Conditions for an energy difference from 2-RDM bounds: 6 electrons in 6 orbitals of the triplet [CH]C(=O)S with its C1–C2 bond stretched to 1.80 Å

The triplet C₂H₂OS (SMILES [CH]C(=O)S, with its heavy atoms numbered from the left), with its C1–C2 bond stretched from 1.38 to 1.80 Å. Bond lengths in Å: C2–O 1.22. We keep 6 electrons in 6 atom-centred combinations of ROHF/6-31G orbitals of the triplet, and freeze the other 32. They are 1 = sp(C1→C2), 2 = sp(C2→C1), 3 = p(C2), 4 = p(O), 5 = sp(C1), 6 = p(C1).

H = Σ h_pq E_pq + ½ Σ (pq|rs)(E_pq E_rs − δ_qr E_ps), where E_pq = a_p†a_q + b_p†b_q, and a and b annihilate up and down electrons. Our bounds are for this finite model, defined by these rounded integrals, with h_pq = h_qp, (pq|rs) = (qp|rs) = (rs|pq) and all others zero. All energies are in millihartree.
h11 = −2527, h22 = −2430, h33 = −2149, h44 = −2006, h55 = −2185, h66 = −2177, h12 = −278, h15 = −83, h25 = 41, h34 = −157, h36 = −43, h46 = −3
(11|11) = 718, (11|22) = 424, (11|33) = 327, (11|44) = 229, (11|55) = 533, (11|66) = 557, (22|22) = 748, (22|33) = 593, (22|44) = 348, (22|55) = 299, (22|66) = 319, (33|33) = 627, (33|44) = 361, (33|55) = 246, (33|66) = 264, (44|44) = 805, (44|55) = 181, (44|66) = 188, (55|55) = 619, (55|66) = 522, (66|66) = 580
(12|12) = 10, (13|13) = 2, (14|14) = 1, (15|15) = 47, (16|16) = 61, (23|23) = 66, (24|24) = 2, (25|25) = 3, (26|26) = 2, (34|34) = 5, (36|36) = 2, (56|56) = 42
(11|12) = 9, (11|15) = −1, (11|25) = 1, (11|34) = −3, (11|36) = −1, (11|46) = 4, (22|12) = 3, (22|15) = −4, (22|25) = −18, (22|34) = −8, (22|36) = −3, (22|46) = 1, (33|12) = −8, (33|25) = −13, (33|34) = −3, (33|36) = −10, (44|12) = −19, (44|15) = −1, (44|25) = −17, (44|34) = −7, (44|36) = −5, (44|46) = 4, (55|12) = −4, (55|15) = 14, (55|25) = 16, (55|34) = −2, (55|36) = −6, (55|46) = 4, (66|15) = −3, (66|25) = 10, (66|34) = −1, (66|36) = −5, (66|46) = 4
(12|25) = −2, (12|36) = 3, (13|16) = 4, (13|23) = 3, (13|26) = 2, (13|56) = 1, (14|24) = −1, (15|25) = −1, (15|34) = −1, (16|23) = 14, (16|24) = −1, (16|26) = 3, (16|35) = −2, (16|56) = 19, (23|24) = −5, (23|26) = 4, (23|35) = −3, (23|56) = 2, (24|45) = −1, (25|36) = −1, (26|56) = 2, (35|56) = −2

Let Δ be the energy of the lowest quintet with 6 electrons less that of the lowest triplet with 6, which is a spin gap within these orbitals. The difference of two lower bounds only estimates Δ. A rigorous window takes each lower bound against the other state's upper bound, so its width is the sum of the two gaps. Which conditions narrow it? The variational 2-RDM (two-electron reduced density matrix) lower bound, or bootstrap, is a semidefinite program. Its unknowns are the one- and two-body moments (expectation values), and it minimizes ⟨H⟩ under conditions that the true state meets. The moments that it finds, the minimizer, need not be those of any state. They can be taken real, and averaged over spin rotations and the changes of orbitals' signs that leave H unchanged. For an open shell, averaging over rotations makes the program smaller but the bound weaker. We start with the sum rules ⟨N⟩ = 6, ⟨E_pq N⟩ = 6⟨E_pq⟩ and ⟨S²⟩ = 2 for the triplet, or ⟨N⟩ = 6, ⟨E_pq N⟩ = 6⟨E_pq⟩ and ⟨S²⟩ = 6 for the quintet, and with ⟨O†O⟩ ≥ 0 for every O that removes two electrons (the P condition), adds two (Q) or moves one (G). At each step we try further conditions, going on to larger ones, up to a limit, if none gains much. We shortlist them by their results, and from that list keep for both states the cheapest that narrows the window at least half as much as the best. Where a cost differs between the states we give the larger.

For orbital 1, say, α1 = a1†a1, β1 = b1†b1, α1′ = 1 − α1, n1 = E11, q1 = n1 − 1, S1 is its spin, and s1 projects on single occupation. Numbers are computed in floating point unless they are called proved. Proved bounds are rounded outwards. Unproved energies and gains can be off by 1 in their last digit, as we round them so that they add up. Working uses the printed numbers, an expectation value given without working uses the unrounded moments, and a 0 may be a small number rounded.

The upper bounds come from trial states. Their main configurations are given as the number of electrons in each orbital, with their weights rounded down.
With 6 electrons, the lowest triplet eigenvector is at −8958.873, with 111111 37.1%, 110211 17.5%, 201111 11.5%, 021111 10.5%, 020211 6.1%, 200211 4.6%.
With 6 electrons, the lowest quintet eigenvector is at −8715.165, with 111111 60.4%, 201111 19.0%, 021111 16.2%, 211101 2.3%, 121101 1.0%, 011121 0.38%.
They put Δ at 243.708.

Step 1. P, Q and G leave gaps of 11.770 and 22.744. So the difference of the two lower bounds has an error of −10.974, and the window on Δ has width 34.514.

We look at the triplet. We show a few of the moments, rounded, in units of 10⁻⁴. We mostly pick ones that differ a lot from the trial state's, or that a test below depends on.
moment | meaning | trial state | minimizer
q3q6 | excess electrons in p(C2) times excess electrons in p(C1) | −226 | −355
S1·S5 | spin correlation of sp(C1→C2) and sp(C1) | 229 | 481
S1·S6 | spin correlation of sp(C1→C2) and p(C1) | 453 | 764
S2·S6 | spin correlation of sp(C2→C1) and p(C1) | −408 | −738
S3·S6 | spin correlation of p(C2) and p(C1) | −421 | −753
E63 | an electron from p(C2) to p(C1) | 1966 | 2438
E32² | a pair from sp(C2→C1) to p(C2) | −96 | −316
Against the trial state, the minimizer changes the terms of H that move no electrons by −15.86. Among the others, it saves most on moving an electron from p(C2) to p(C1) (−6.42).

To find the numbered tests, we scan thousands of simple inequalities at the minimizer, and pick a few that it breaks, favouring short ones with a large estimated gain. For contrast, we sometimes add one that it meets.

(1) The spin of sp(C2→C1) can couple to sp(C1→C2) only while that holds one electron, and S1·S2 is −¾ in a singlet and ¼ in a triplet. So S1·S2 ≥ −¾ s1.
⟨¾ s1 + S1·S2⟩ = ¾(6233) + (−4582) ≈ 93, so it holds. The trial state gives 163.

(2) X = α3 + α4 + α6 − 1 takes integer values, so X(X − 1) ≥ 0.
⟨½X(X − 1)⟩ = ⟨1 − α3 − α4 − α6 + α3α4 + α3α6 + α4α6⟩ = 10000 − 3918 − 6289 − 4786 + 260 + 1512 + 3174 = −47, which is impossible. The trial state gives 8. Mixing in 47/55 ≈ 85% of the trial state would repair it, so alone it can close at most that much of the gap.

We look at the quintet. The unit is now 10⁻³.
moment | meaning | trial state | minimizer
S1·S2 | spin correlation of sp(C1→C2) and sp(C2→C1) | −437 | −519
S1·S5 | spin correlation of sp(C1→C2) and sp(C1) | 11 | 50
S2·S4 | spin correlation of sp(C2→C1) and p(O) | −2 | 39
S3·S4 | spin correlation of p(C2) and p(O) | 241 | 151
E43 | an electron from p(C2) to p(O) | 8 | 107
Against the trial state, the minimizer changes the terms of H that move no electrons by −38.34. Among the others, it saves most on moving an electron from p(C2) to p(O) (−34.72).

(3) X = α1 + α2 + β5 − 1 takes integer values, so X(X − 1) ≥ 0.
⟨½X(X − 1)⟩ = ⟨1 − α1 − α2 − β5 + α1α2 + α1β5 + α2β5⟩ = 1000 − 518 − 494 − 488 + 20 + 230 + 235 = −15, which is impossible. The trial state gives 3.1. So alone it can close at most 15/18.1 ≈ 83% of the gap.

Erdahl's T1 condition is ⟨O†O + OO†⟩ ≥ 0 for any sum O of products of three annihilators. The three-body terms cancel.
(4) This tests the spins and occupations of sp(C1→C2), sp(C2→C1) and sp(C1) with the T1 operators u = a1a2b5, v = a1b2a5 and w = b1a2a5, writing (u,v) for ⟨u†v + vu†⟩.
(u,u) = ⟨α1α2β5 + α1′α2′β5′⟩ = ⟨1 − α1 − α2 − β5 + α1α2 + α1β5 + α2β5⟩ = 1000 − 518 − 494 − 488 + 20 + 230 + 235 = −15, which is already impossible
(v,v) = ⟨α1β2α5 + α1′β2′α5′⟩ = ⟨1 − α1 − β2 − α5 + α1β2 + α1α5 + β2α5⟩ = 1000 − 518 − 494 − 488 + 366 + 264 + 235 = 365
(w,w) = ⟨β1α2α5 + β1′α2′α5′⟩ = ⟨1 − β1 − α2 − α5 + β1α2 + β1α5 + α2α5⟩ = 1000 − 518 − 494 − 488 + 366 + 230 + 244 = 340
(u,v) = ⟨−a2†b5†b2a5⟩ = 9
(u,w) = ⟨−a1†b5†b1a5⟩ = 34
(v,w) = ⟨−a1†b2†b1a2⟩ = −346
For O = 2u − v − w, (O,O) = 4(−15) + 365 + 340 − 4(9) − 4(34) + 2(−346) = −219, which is impossible. The trial state gives 0.6.

T2 is like T1, but for products of a creator followed by two annihilators. Braces limit O to some orbitals. Three sets in braces give the orbitals for each of O's three factors. Doublet or quartet limits O to that spin. We can ask that a few orbitals have a positive reduced density matrix, with only the electron numbers and spins that the other orbitals can complete. Its higher moments are new unknowns, shared with any other condition on those orbitals.
A condition's cost is its number of Lagrange multipliers: one for an equation or inequality, and r(r + 1)/2 for each spin block with r rows, which makes 2034 for P, Q and G. Its gain is the rise in the bound when we add it and solve again.
To search for good orbitals for a type of condition, we estimate the gains of many choices for one state, solve with up to three of the most promising, and list the best for that state. Other candidates may just take the orbitals of a numbered test. In all we solve with 13 conditions, and list 9.
condition | cost | triplet's gain | quintet's gain | error | width
(2) alone | 1 | 0.087 | 0.000 | −11.061 | 34.427
(3) alone | 1 | 0.040 | 1.723 | −9.291 | 32.751
quartet T2 on {1,2} | 3 | 0.000 | 0.000 | −10.974 | 34.514
(4) with any coefficients | 6 | 0.456 | 6.572 | −4.858 | 27.486
density matrix of {1,2} | 15 | 0.000 | 0.010 | −10.964 | 34.504
density matrix of {2,5} | 15 | 0.001 | 0.927 | −10.048 | 33.586
(2) for every choice of orbitals | 20 | 0.088 | 0.000 | −11.062 | 34.426
density matrix of {1,2,5} | 103 | 1.506 | 7.101 | −5.379 | 25.907
T2 on {1,2,3,4,5}†{2}{1,2} | 135 | 0.069 | 10.485 | −0.558 | 23.960
We keep (4) with any coefficients, and the gaps become 11.314 and 16.172.

Step 2. The quintet has the larger gap.
moment | meaning | trial state | minimizer
S1·S2 | spin correlation of sp(C1→C2) and sp(C2→C1) | −437 | −485
S1·S6 | spin correlation of sp(C1→C2) and p(C1) | 41 | 79
S2·S4 | spin correlation of sp(C2→C1) and p(O) | −2 | 33
E43 | an electron from p(C2) to p(O) | 8 | 65
E63 | an electron from p(C2) to p(C1) | 7 | 17

The negative eigenvalues of the whole T1 matrix, over spin orbitals, add up to −302 in those units, with most weight on products of the orbitals 124 (17%), 126 (15%), 123 (14%) and 136 (5%). Those of T2 add up to −985, led by 4†12 (5%), 6†12 (5%), 3†12 (4%) and 2†23 (3%).

(5) This tests the spins and occupations of sp(C1→C2), sp(C2→C1) and p(O) with the T1 operators u = a1a2b4, v = a1b2a4 and w = b1a2a4.
(u,u) = ⟨α1α2β4 + α1′α2′β4′⟩ = ⟨1 − α1 − α2 − β4 + α1α2 + α1β4 + α2β4⟩ = −3, which is already impossible
(v,v) = ⟨α1β2α4 + α1′β2′α4′⟩ = ⟨1 − α1 − β2 − α4 + α1β2 + α1α4 + β2α4⟩ = 339
(w,w) = ⟨β1α2α4 + β1′α2′α4′⟩ = ⟨1 − β1 − α2 − α4 + β1α2 + β1α4 + α2α4⟩ = 342
(u,v) = ⟨−a2†b4†b2a4⟩ = 22
(u,w) = ⟨−a1†b4†b1a4⟩ = 18
(v,w) = ⟨−a1†b2†b1a2⟩ = −323
For O = 2u − v − w, (O,O) = 4(−3) + 339 + 342 − 4(22) − 4(18) + 2(−323) = −137, which is impossible. The trial state gives 25.7.

We solve with 11 conditions, and list 5.
condition | cost | triplet's gain | quintet's gain | error | width
(5) with any coefficients | 6 | 0.000 | 3.111 | −1.747 | 24.375
T2 on {3,4}†{1}{2} | 13 | 0.000 | 4.944 | +0.086 | 22.542
quartet T2 on {1,2,3} | 45 | 0.000 | 0.000 | −4.858 | 27.486
density matrix of {1,2,3} | 103 | 0.017 | 5.605 | +0.730 | 21.864
T2 on {1,2}†{3,4}{4,6} | 126 | 1.468 | 1.686 | −4.640 | 24.332
We keep (5) with any coefficients, and the gaps become 11.314 and 13.061.

Step 3. The quintet has the larger gap.
moment | meaning | trial state | minimizer
S1·S2 | spin correlation of sp(C1→C2) and sp(C2→C1) | −437 | −458
S1·S6 | spin correlation of sp(C1→C2) and p(C1) | 41 | 79
S3·S4 | spin correlation of p(C2) and p(O) | 241 | 196
E43 | an electron from p(C2) to p(O) | 8 | 59
E63 | an electron from p(C2) to p(C1) | 7 | 14

(6) This tests the spins and occupations of sp(C1→C2), sp(C2→C1) and p(C1) with the T1 operators u = a1a2b6, v = b1a2a6 and w = a1b2a6.
(u,u) = ⟨α1α2β6 + α1′α2′β6′⟩ = ⟨1 − α1 − α2 − β6 + α1α2 + α1β6 + α2β6⟩ = 8
(v,v) = ⟨β1α2α6 + β1′α2′α6′⟩ = ⟨1 − β1 − α2 − α6 + β1α2 + β1α6 + α2α6⟩ = 289
(w,w) = ⟨α1β2α6 + α1′β2′α6′⟩ = ⟨1 − α1 − β2 − α6 + α1β2 + α1α6 + β2α6⟩ = 365
(u,v) = ⟨−a1†b6†b1a6⟩ = 53
(u,w) = ⟨−a2†b6†b2a6⟩ = −24
(v,w) = ⟨−a1†b2†b1a2⟩ = −305
For O = 5u − 3v − 2w, (O,O) = 25(8) + 9(289) + 4(365) − 30(53) − 20(−24) + 12(−305) = −509, which is impossible. The trial state gives 203.

We solve with 13 conditions, and list 6.
condition | cost | triplet's gain | quintet's gain | error | width
quartet T2 on {1,2} | 3 | 0.000 | 0.000 | −1.747 | 24.375
T1 on {1,2,6} | 37 | 0.140 | 2.272 | +0.385 | 21.963
quartet T2 on {1,2,5} | 45 | 0.386 | 0.000 | −2.133 | 23.989
T1 on {1}{2,5}{3,4,6} | 99 | 0.946 | 6.064 | +3.371 | 17.365
density matrix of {1,2,3} | 103 | 0.017 | 4.171 | +2.407 | 20.187
(6) for every choice of orbitals | 120 | 0.118 | 2.834 | +0.969 | 21.423
We keep T1 on {1}{2,5}{3,4,6}, and the gaps become 10.368 and 6.997. The window is narrower, but the two errors cancel less well than before.

Step 4. The triplet has the larger gap. The unit is now 10⁻⁴.
moment | meaning | trial state | minimizer
S2·S6 | spin correlation of sp(C2→C1) and p(C1) | −408 | −703
S3·S6 | spin correlation of p(C2) and p(C1) | −421 | −690
S4·S5 | spin correlation of p(O) and sp(C1) | 230 | 409
E63 | an electron from p(C2) to p(C1) | 1966 | 2411
E21E63 | electrons from sp(C1→C2) to sp(C2→C1) and from p(C2) to p(C1) | 2284 | 3169

(7) This tests the amplitude for moving two electrons from sp(C1→C2) and p(C2) to sp(C2→C1) and p(C1) with the T1 operators u = a1a3a4, v = a2a4a6 and w = a1a4a6.
(u,u) = ⟨α1α3α4 + α1′α3′α4′⟩ = ⟨1 − α1 − α3 − α4 + α1α3 + α1α4 + α3α4⟩ = 194
(v,v) = ⟨α2α4α6 + α2′α4′α6′⟩ = ⟨1 − α2 − α4 − α6 + α2α4 + α2α6 + α4α6⟩ = 2441
(w,w) = ⟨α1α4α6 + α1′α4′α6′⟩ = ⟨1 − α1 − α4 − α6 + α1α4 + α1α6 + α4α6⟩ = 2876
(u,v) = ⟨−a2†a6†a3a1⟩ = −749
(u,w) = ⟨a6†a3 − a6†a3α1 − a6†a3α4⟩ = −338
(v,w) = ⟨−a2†a1 + a2†a1α4 + a2†a1α6⟩ = 487
For O = 11u + 3v + w, (O,O) = 121(194) + 9(2441) + 2876 + 66(−749) + 22(−338) + 6(487) = −5629, which is impossible. The trial state gives 2694. So alone it can close at most 5629/8323 ≈ 68% of the gap.

(8) This tests the spins and occupations of p(C2), p(O) and sp(C1) with the T2 operators u = a5†a3a4, v = b5†a3b4 and w = b5†b3a4.
(u,u) = ⟨α3α4α5′ + α3′α4′α5⟩ = ⟨α5 + α3α4 − α3α5 − α4α5⟩ = 4867 + 264 − 1925 − 3199 = 7
(v,v) = ⟨α3β4β5′ + α3′β4′β5⟩ = ⟨β5 + α3β4 − α3β5 − β4β5⟩ = 4867 + 3285 − 1937 − 3199 = 3016
(w,w) = ⟨β3α4β5′ + β3′α4′β5⟩ = ⟨β5 + β3α4 − β3β5 − α4β5⟩ = 4867 + 3285 − 1925 − 2927 = 3300
(u,v) = ⟨a4†b5†b4a5⟩ = −273
(u,w) = ⟨a3†b5†b3a5⟩ = 11
(v,w) = ⟨−a3†b4†b3a4⟩ = −3021
For O = 2u + v + w, (O,O) = 4(7) + 3016 + 3300 + 4(−273) + 4(11) + 2(−3021) = −746, which is impossible. The trial state gives 297. So alone it can close at most 746/1043 ≈ 72% of the gap.

T2′ extends T2 by letting each of its two squares add its own single annihilators, on any of the same orbitals, to O.
We solve with 34 conditions, and list 11. From a long list like this one we also drop some at random, but never the best of all for that state.
condition | cost | triplet's gain | quintet's gain | error | width
(7) alone | 1 | 0.549 | 0.000 | +2.822 | 16.816
(8) alone | 1 | 0.255 | 0.000 | +3.116 | 17.110
(8) with any coefficients | 6 | 0.291 | 0.000 | +3.080 | 17.074
T2′ on {1,2} | 81 | 0.000 | 0.000 | +3.371 | 17.365
T1 on {6}{2,3}{1,2,4} | 81 | 0.178 | 1.009 | +4.202 | 16.178
T1 on {4}{2,3,4}{1,2,4,6} | 135 | 1.386 | 0.288 | +2.273 | 15.691
T1 on {1,2,5,6} | 220 | 1.497 | 0.711 | +2.585 | 15.157
T2′ on {1,2,5}†{4}{3,6} | 321 | 0.811 | 0.234 | +2.794 | 16.320
T1 on {3,4}{2,3,4}{1,2,4,6} | 328 | 2.563 | 0.813 | +1.621 | 13.989
density matrix of {1,2,5,6} | 813 | 3.551 | 1.645 | +1.465 | 12.169
T1 on {3,4}{1,2,3}{1,3,4,5,6} | 846 | 4.311 | 2.578 | +1.638 | 10.476
We keep the density matrix of {1,2,5,6}, and the gaps become 6.817 and 5.352.

Step 5. The triplet has the larger gap.
moment | meaning | trial state | minimizer
s4 | p(O) singly occupied | 6364 | 6453
S3·S6 | spin correlation of p(C2) and p(C1) | −421 | −771
S4·S5 | spin correlation of p(O) and sp(C1) | 230 | 414
E63 | an electron from p(C2) to p(C1) | 1966 | 2352
E34E63 | electrons from p(O) to p(C2) and from p(C2) to p(C1) | 1841 | 2151

(9) This tests the amplitude for moving an electron from p(O) to p(C1) with the T1 operators u = a3a4b4, v = a3b4a6 and w = a3b3a6.
(u,u) = ⟨α3α4β4 + α3′α4′β4′⟩ = ⟨1 − α3 − α4 − β4 + α3α4 + α3β4 + α4β4⟩ = 98
(v,v) = ⟨α3β4α6 + α3′β4′α6′⟩ = ⟨1 − α3 − β4 − α6 + α3β4 + α3α6 + β4α6⟩ = 2606
(w,w) = ⟨α3β3α6 + α3′β3′α6′⟩ = ⟨1 − α3 − β3 − α6 + α3β3 + α3α6 + β3α6⟩ = 1665
(u,v) = ⟨a6†a4 − a6†a4α3 − a6†a4β4⟩ = 437
(u,w) = ⟨−a6†b3†b4a4⟩ = 112
(v,w) = ⟨−b4†b3 + b4†b3α3 + b4†b3α6⟩ = −807
For O = 14u − 3v − 2w, (O,O) = 196(98) + 9(2606) + 4(1665) − 84(437) − 56(112) + 12(−807) = −3342, which is impossible. The trial state gives 1989. So alone it can close at most 3342/5331 ≈ 63% of the gap.

(10) This tests the amplitude for moving an electron from p(O) to p(C1) with the T2 operators u = a5†a3a4, v = a5†a3a6 and w = a5†a4a6.
(u,u) = ⟨α3α4α5′ + α3′α4′α5⟩ = ⟨α5 + α3α4 − α3α5 − α4α5⟩ = 29
(v,v) = ⟨α3α5′α6 + α3′α5α6′⟩ = ⟨α5 − α3α5 + α3α6 − α5α6⟩ = 1401
(w,w) = ⟨α4α5′α6 + α4′α5α6′⟩ = ⟨α5 − α4α5 + α4α6 − α5α6⟩ = 1804
(u,v) = ⟨a6†a4α3 − a6†a4α5⟩ = −313
(u,w) = ⟨−a6†a3α4 + a6†a3α5⟩ = −187
(v,w) = ⟨−a4†a3α5 + a4†a3α6⟩ = 45
For O = 9u + 2v + w, (O,O) = 81(29) + 4(1401) + 1804 + 36(−313) + 18(−187) + 4(45) = −4697, which is impossible. The trial state gives 2567. So alone it can close at most 4697/7264 ≈ 65% of the gap.

We solve with 21 conditions, and list 11.
condition | cost | triplet's gain | quintet's gain | error | width
(9) alone | 1 | 0.347 | 0.000 | +1.118 | 11.822
(10) alone | 1 | 0.148 | 0.000 | +1.317 | 12.021
(10) with any coefficients | 6 | 0.151 | 0.000 | +1.314 | 12.018
T1 on {2,3,4,6} | 220 | 1.337 | 0.404 | +0.532 | 10.428
quartet T2 on {2,3,4,6} | 300 | 0.762 | 0.000 | +0.703 | 11.407
density matrices of {1,2,3}, {3,4,5} and {3,4,6} | 309 | 1.653 | 2.022 | +1.834 | 8.494
density matrices of {1,3,4}, {2,3,4} and {3,4,6} | 309 | 1.555 | 0.624 | +0.534 | 9.990
density matrix of {2,3,4,6} | 813 | 3.701 | 2.813 | +0.577 | 5.655
T1 on {1,2,3,4,6} | 875 | 3.100 | 1.731 | +0.096 | 7.338
density matrices of {2,3,4,6} and {3,4,5,6} | 1626 | 3.926 | 3.543 | +1.082 | 4.700
quartet T2 on {1,2,3,4,5,6}†{1,3,4,6}{2,3,4,6} | 1830 | 1.542 | 0.000 | −0.077 | 10.627
We keep the density matrix of {2,3,4,6}, and the gaps become 3.116 and 2.539.

Step 6. The triplet has the larger gap.
moment | meaning | trial state | minimizer
S2·S3 | spin correlation of sp(C2→C1) and p(C2) | 231 | 342
S2·S4 | spin correlation of sp(C2→C1) and p(O) | −262 | −404
S4·S5 | spin correlation of p(O) and sp(C1) | 230 | 331
E51 | an electron from sp(C1→C2) to sp(C1) | 1606 | 1633
E63 | an electron from p(C2) to p(C1) | 1966 | 2013

We solve with 17 conditions, and list 9.
condition | cost | triplet's gain | quintet's gain | error | width
T1 on {1,2,4,5} | 220 | 0.095 | 0.104 | +0.586 | 5.456
density matrices of {1,2,3}, {1,2,4}, {1,3,4} and {3,4,5} | 412 | 0.217 | 1.317 | +1.677 | 4.121
density matrix of {1,2,3,6} | 813 | 1.748 | 1.364 | +0.193 | 2.543
T1 on {1,2,3,5,6} | 875 | 0.538 | 1.285 | +1.324 | 3.832
T1 on {2,3,4,5}{2,3,4,5}{1,3,4,5,6} | 1514 | 1.028 | 1.437 | +0.986 | 3.190
T2 on {1,2,5,6}†{3,4,6}{4,5,6} | 1896 | 0.555 | 0.867 | +0.889 | 4.233
all of T1 | 2695 | 1.394 | 1.910 | +1.093 | 2.351
quartet T2 | 4095 | 0.423 | 0.000 | +0.154 | 5.232
T2 on {1,2,3,4,5,6}†{1,2,3,6}{1,2,4,6} | 11421 | 1.074 | 1.488 | +0.991 | 3.093
We keep the density matrix of {1,2,3,6}, and the gaps become 1.368 and 1.175.

For comparison, P, Q and G would leave 2.696 and 2.682 with all of T1 at a cost of 2695, or 0.465 and 2.785 with all of T2′ at a cost of 30201.

For the member of the multiplet with Sz = S, which S₊ annihilates, instead of the average over rotations, P, Q and G alone would cost 5772 and leave an energy gap of 3.544 for the triplet and 0.000 for the quintet.

For the conditions that we kept, the Lagrange multipliers write H as a constant plus terms with nonnegative expectation values (a sum-of-squares certificate, too long to print). Rounding them and the trial states, checking in exact arithmetic and rounding the result outwards proves −8960.242 ≤ E(triplet) ≤ −8958.873 and −8716.341 ≤ E(quintet) ≤ −8715.165.
So 242.532 ≤ Δ ≤ 245.077.